Testing the textbook uncertainty estimate for a Coulomb-plus-quadratic potential in three dimensions

(a) A particle in three dimensions has H = −∇² + V with V = 2r² − 4/r (ħ²/2m = 1). E₀ is its lowest energy with angular momentum ℓ = 1. The kinetic energy here is at least (25/4)/⟨r²⟩. Let C be the minimum over s > 0 of F = 25/(4s²) + V(s). Prove or refute the claim E₀ ≥ C.
(b) As in (a), with V = 2r² − 10/r.
(c) As in (a), with V = 2r² − 16/r.

Bounds, including those on C, are rounded outwards (lower ones down, upper ones up). Gaps and percentages come from the rounded numbers as printed.

(a) Writing ψ = rYf(r), with Y a spherical harmonic, makes f a radial function in 5 dimensions, with ∇²f = f″ + 4f′/r and weight r⁴.

Jensen's inequality would settle it if V were convex in r², but −4/r is concave in it. Here F = 2s² − 4/s + 25/(4s²), and
  s²(F − 97/25) = 2s⁴ − 97s²/25 − 4s + 25/4 = 2(s² − 7/5)² + (43/25)(s − 50/43)² + 19/4300 ≥ 0
while F(5/4) = 25/8 − 16/5 + 4 = 157/40 = 3.925. So C is at most that, and at least 97/25 = 3.88.

The state f = e^(−a²r²/2) has ⟨rⁿ⁺²⟩/⟨rⁿ⟩ = (n + 5)/(2a²) and ⟨r⟩ = 8/(3√π·a), and kinetic energy 5a²/2. So ⟨H⟩ = 5a²/2 + 5/a² − 16a/(3√π), which has a minimum near a = 1.37, and a = 4/3 gives E₀ ≤ 40/9 + 45/16 − 64/(9√π) < 3.245. That is less than C, so the claim is false.

A valid lower bound. For real W(r), integrating ‖f′ + Wf‖² by parts gives H = A†A + U, with A = d/dr + W and U = V + div W − W², where div W = W′ + 4W/r (it is enough to treat f that vanish near r = 0). As A†A ≥ 0, E₀ ≥ inf U, and a number lies under U if the difference can be written with no negative term. With W = br + a, U = (2 − b²)r² − 2abr + 5b − a² + (4a − 4)/r, and inf U is largest near a = 1.00 and b = 1.04. For W = r + 1,
  div W = 5 + 4/r and W² = r² + 2r + 1
  U = r² − 2r + 4
  U − 3 = r² − 2r + 1 = (r − 1)² ≥ 0
so E₀ ≥ 3.

So 3.000 ≤ E₀ ≤ 3.245, a gap of 5.1% of the kinetic energy (4.79). Numerically (uncertified) E₀ ≈ 3.1642. On the same scale the lower bound misses it by 3.4%, and the upper by 1.7%. C ≈ 3.8836 lies above the numerical E₀ by 15% of that scale.

(b) Jensen's inequality would settle it if V were convex in r², but −10/r is concave in it. Here F = 2s² − 10/s + 25/(4s²), and
  s²(F + 9/5) = 2s⁴ + 9s²/5 − 10s + 25/4 = 2(s² − 7/8)² + (53/10)(s − 50/53)² + 3/1696 ≥ 0
while F(1) = 2 − 10 + 25/4 = −7/4 = −1.75. So C is at most that, and at least −9/5 = −1.8.

The state f = e^(−ar) has ⟨rⁿ⁺¹⟩/⟨rⁿ⟩ = (n + 5)/(2a), and kinetic energy a². So ⟨H⟩ = a² + 15/a² − 5a, which has a minimum near a = 3.04, and a = 3 gives E₀ ≤ 9 + 5/3 − 15 = −13/3 < −4.333. That is less than C, so the claim is false.

A valid lower bound. With W = kr + b + a/r, U = (2 − k²)r² − 2bkr − 2ak − b² + 5k + (−2ab + 4b − 10)/r + (3a − a²)/r², and inf U is largest near a = 0.0553, b = 2.25 and k = 0.805. For W = 4r/5 + 9/4 + 23/(400r),
  div W = 4 + 9/r + 69/(400r²) and W² = 16r²/25 + 18r/5 + 10309/2000 + 207/(800r) + 529/(160000r²)
  U = 34r²/25 − 18r/5 − 2309/2000 − 1007/(800r) + 27071/(160000r²)
  r²(U + 449/100) = 34r⁴/25 − 18r³/5 + 6671r²/2000 − 1007r/800 + 27071/160000 = (34/25)(r² − 45r/34 + 7/20)² + 39r²/34000 + r/800 + 83/32000 ≥ 0
so E₀ ≥ −449/100 = −4.49.

So −4.490 ≤ E₀ ≤ −4.333, a gap of 1.7% of the kinetic energy (8.99). Numerically (uncertified) E₀ ≈ −4.4258. On the same scale the lower bound misses it by 0.71%, and the upper by 1.0%. C ≈ −1.7978 lies above the numerical E₀ by 29% of that scale.

(c) Jensen's inequality would settle it if V were convex in r², but −16/r is concave in it. Here F = 2s² − 16/s + 25/(4s²), and
  s²(F + 137/15) = 2s⁴ + 137s²/15 − 16s + 25/4 = 2(s² − 1/2)² + (256/23)(s − 23/32)² + s²/345 ≥ 0
while F(2/3) = 8/9 − 24 + 225/16 = −1303/144 < −9.048. So C is at most that, and at least −137/15 > −9.134.

The state f = e^(−ar) has ⟨rⁿ⁺¹⟩/⟨rⁿ⟩ = (n + 5)/(2a), and kinetic energy a². So ⟨H⟩ = a² + 15/a² − 8a, which has a minimum near a = 4.20, and a = 4 gives E₀ ≤ 16 + 15/16 − 32 = −241/16 < −15.062. That is less than C, so the claim is false.

A valid lower bound. With W = br + a, U = (2 − b²)r² − 2abr + 5b − a² + (4a − 16)/r, and inf U is largest near a = 4.00 and b = 0.287. For W = r/4 + 4,
  div W = 5/4 + 16/r and W² = r²/16 + 2r + 16
  U = 31r²/16 − 2r − 59/4
  U + 229/15 = 31r²/16 − 2r + 31/60 = (31/16)(r − 16/31)² + 1/1860 ≥ 0
so E₀ ≥ −229/15 > −15.267.

So −15.267 ≤ E₀ ≤ −15.062, a gap of 1.2% of the kinetic energy (17.6). Numerically (uncertified) E₀ ≈ −15.1260. On the same scale the lower bound misses it by 0.80%, and the upper by 0.36%. C ≈ −9.1296 lies above the numerical E₀ by 34% of that scale.